Closed-walk bounds for the Kitaev model on a bond-depleted square-octagon lattice, K = (2, 1, 3, 3)

Spins 1/2, with their three Pauli matrices Γ, sit on an infinite square-octagon lattice with 1/12 of its bonds removed. Its 2D cell has eight sites (A1, A2, B1, B2, C1, C2, D1, D2), and B2(−1,0) is B2 shifted by (−1,0) cells. Each cell's eleven bonds form four symmetry classes:
class 1, K₁ = 2: A1–B1, A1–B2, A2–B1, A2–B2 (making squares)
class 2, K₂ = 1: C1–D1, C1–D2, C2–D1, C2–D2 (making squares)
class 3, K₃ = 3: B1–B2(−1,0) (making dimers)
class 4, K₄ = 3: A1–C1, A2–C2(0,1) (making dimers)
A site uses a different Γ for each of its bonds in H = Σ K ΓᵢΓⱼ. Bound the ground-state energy per site, e, without assuming a flux sector.

Bounds are rounded outwards (lower ones down, upper ones up), and any percentage after “over” down. Gaps come from the printed bounds.

Kitaev's mapping turns H into free Majorana fermions with conserved bond signs uᵢⱼ = −uⱼᵢ = ±1. For the best signs, e = −⟨|ε|⟩/2, averaged over the eigenvalues ε of Mᵢⱼ = iKuᵢⱼ. Row sums show |ε| ≤ 7. The moments μₙ = ⟨εⁿ⟩ count closed walks, and odd loops cancel against their reverses. Let w₁, w₂ be the mean product of iu around these loops, from −1 (π flux) to 1:
w₁: A1–B1–A2–B2, one square a cell
w₂: C1–D1–C2–D2, one square a cell
With ΣK² = 17 at A1, 17 at B1, 11 at C1 and 2 at D1,
  μ₂ = 47/4
  μ₄ = 1095/4 + 16w₁ + w₂
  μ₆ = 30707/4 + 1248w₁ + 33w₂
  μ₈ = 944235/4 + 66496w₁ + 1018w₂

Cauchy–Schwarz gives e ≥ −√μ₂/2 ≥ −1.7140. An even polynomial that touches t = |ε| from above at 2 and 11/2 uses more:
  130196 + 46533t² − 1272t⁴ + 16t⁶ − 148500t = (t − 2)²(2t − 11)²(269 + 60t + 4t²) ≥ 0.
Averaging gives 148500⟨|ε|⟩ ≤ 1806307/4 − 384w₁ − 744w₂, which is at most 1810819/4, at w₁ = −1 and w₂ = −1. So e ≥ −1810819/1188000 > −1.5243.

For a trial sector, take u = 1 along each bond as listed, but −1 on A2–B1 and C2–D1, repeated in every cell. Then w₁ = −1 and w₂ = −1, and this sector has μ₄ = 1027/4 and μ₆ = 25583/4. Hölder's inequality gives e ≤ −√(μ₂³/μ₄)/2 ≤ −1.2568, and polynomials under |ε| of degree at most 8, 12, 16, 20 and 60 give −1.3638, −1.4081, −1.4395, −1.4395 and −1.4395. An uncertified band sum is −1.4398.

Any even polynomial above |ε| on [0, 7] bounds e from below once every loop is given its worst flux. A linear program picks one of each degree, and Sturm's theorem checks it. The last two columns describe the uncertified optimum, and like the gap they use the loop relations.
degree | loop types | e ≥ | with loop relations | relative gap to −1.4395 | touches at t | w₁, w₂
2 | 0 | −1.7140 | −1.7140 | 19% | 3.4 | –
4 | 2 | −1.6237 | −1.6237 | 13% | 2.9, 7.0 | −1, −1
6 | 2 | −1.5227 | −1.5227 | 5.8% | 2.0, 5.4 | 0.14, −1
8 | 2 | −1.5042 | −1.5042 | 4.5% | 1.8, 5.0, 7.0 | −0.04, −1
10 | 4 | −1.4800 | −1.4798 | 2.8% | 1.3, 4.1, 5.7 | −0.42, −1
12 | 4 | −1.4718 | −1.4716 | 2.2% | 1.2, 3.8, 5.5, 7.0 | −0.65, −1
14 | 8 | −1.4657 | −1.4655 | 1.8% | 1.0, 3.4, 5.0, 5.7 | −0.92, −1
16 | 19 | −1.4630 | −1.4620 | 1.6% | 0.9, 3.1, 4.7, 5.5, 7.0 | −0.86, −1
18 | 31 | −1.4557 | −1.4484 | 0.62% | 0.7, 2.4, 4.0, 5.3, 6.1 | −0.54, −1
20 | 50 | −1.4505 | −1.4441 | 0.32% | 0.6, 2.2, 3.9, 5.3, 6.1, 7.0 | −0.54, −1
The 1520 loop relations at degree 20 are among the linear inequalities that follow when two loops' signs fix that of a third.

The best lower bound is the table's entry for degree 20 with loop relations, from a separate polynomial that isn't printed. So −1.4441 ≤ e ≤ −1.4395. At degree 20 with the loop relations, w₁ ≥ 0.43 would force e ≥ −1.4394, so over 28% of those squares have π flux; and w₂ ≥ 0.38 would force e ≥ −1.4394, so over 31% of those squares have π flux. The 0.0046 between the bounds is too wide for this energy argument to fix the sign of w₁ or w₂.